Random isotopes in a harmonic two-leg ladder: the zero-point energy

Atoms of mass 1 on the infinite two-leg ladder have one displacement x each. A site has 2 leg bonds and 1 rung bond. A bond costs ½K(x_i − x_j)², with K = 1 (leg) and 1 (rung), and each site has a tether ½x². Independently, with probability 1/2, each atom has its mass multiplied by 4.
Bound the quantum ground-state energy per atom, e, with ħ = 1.

Bounds and ranges, including those in percent, are rounded outwards (lower ends down, upper ends up). Gaps and other percentages come from the printed bounds.

Let ξ = 1 or 1/4 be the factor on an atom's inverse mass, so that ξ_k = ⟨ξᵏ⟩ = 5/8, 17/32, 65/128, 257/512, 1025/2048. With D the force-constant matrix in mass-weighted coordinates, e = ½ tr √D per atom. This is 0.972603 to 0.972604 if every ξ = 1, and 0.486301 to 0.486302 if every ξ = 1/4. It is jointly concave in the ξ's and, as a trace norm, jointly convex in their square roots. By Jensen's inequality, the uniform crystal with ξ = 5/8 gives e ≤ 0.7690, and that with ξ = 9/16 = ⟨√ξ⟩² gives e ≥ 0.7294. The latter is also the energy of two pure domains, up to rounding.

At most μ₀ = 1 mode per atom can have ω > 0. The moments μ_k = tr Dᵏ per atom are sums over closed walks on the atoms. Staying has the weight 4/m, and stepping along a bond −K/m. Using one atom j times brings a factor ξ_j:
μ₁ = 4ξ₁ = 5/2
μ₂ = 16ξ₂ + 3ξ₁² = 619/64
μ₃ = 64ξ₃ + 36ξ₁ξ₂ = 2845/64
μ₄ = 256ξ₄ + 192ξ₁ξ₃ + 99ξ₂² + 12ξ₁²ξ₂ + 4ξ₁⁴ = 112885/512
μ₅ = 1024ξ₅ + 960ξ₁ξ₄ + 1020ξ₂ξ₃ + 120ξ₁²ξ₃ + 120ξ₁ξ₂² + 80ξ₁³ξ₂ = 585825/512

Now 2e sums ω over the modes, and μ_k sums ω²ᵏ. By Hölder's inequality, e ≤ ½√(μ₀μ₁) ≤ 0.7906 and e ≥ ½√(μ₁³/μ₂) ≥ 0.6355. Polynomials that are nonnegative for ω ≥ 0 and have no odd power beyond ω, summed over the modes, do better:
(ω − 1)²(ω − 2)²(ω² + 6ω + 11) = ω⁶ − 12ω⁴ + 75ω² − 108ω + 44 ≥ 0, so 216e ≤ 44μ₀ + 75μ₁ − 12μ₂ + μ₃, or e ≤ 0.7403.
ω(ω − 1.5)²(ω − 2.5)²(316ω³ + 2528ω² + 7201ω + 7680) = 316ω⁸ − 5597ω⁶ + 36387.25ω⁴ − 129135.9375ω² + 108000ω ≥ 0, so 216000e ≥ 129135.9375μ₁ − 36387.25μ₂ + 5597μ₃ − 316μ₄, or e ≥ 0.6946.

Such polynomials with n double roots need the moments up to μ_2n, and the best roots are Gauss nodes. The moments are exact, from an expansion in the fluctuations of ξ with the listed number of terms.
n | μ_2n/μ_(2n−1) | terms | e ≥ | e ≤ | gap/upper bound | seconds from n − 1 to n
2 | 4.96 | 215 | 0.702 | 0.738 | 4.9% | 0.002
3 | 5.36 | 847 | 0.7227 | 0.7322 | 1.3% | 0.005
4 | 5.61 | 2974 | 0.7274 | 0.7312 | 0.52% | 0.008
5 | 5.79 | 9542 | 0.72925 | 0.73083 | 0.22% | 0.02
6 | 5.92 | 29630 | 0.73020 | 0.73073 | 0.073% | 0.07
8 | 6.09 | 257894 | 0.730613 | 0.730699 | 0.012% | 0.8
10 | 6.21 | 2099218 | 0.730681 | 0.730695 | 0.0019% | 7
In all, 0.730681 ≤ e ≤ 0.730695.

The random mixture lies 0.168% to 0.171% above two pure domains, so zero-point motion strictly favours demixing. At other probabilities, with n = 9:
probability | μ₁ | μ₂ | e ≥ | e ≤ | excess over domains
0.1 | 3.7 | 17.066875 | 0.924426 | 0.924433 | 0.048% to 0.050%
0.25 | 3.25 | 14.230 | 0.851958 | 0.851975 | 0.109% to 0.112%
0.75 | 1.75 | 5.3242 | 0.608753 | 0.608797 | 0.144% to 0.152%
0.9 | 1.3 | 2.816875 | 0.535340 | 0.535370 | 0.076% to 0.083%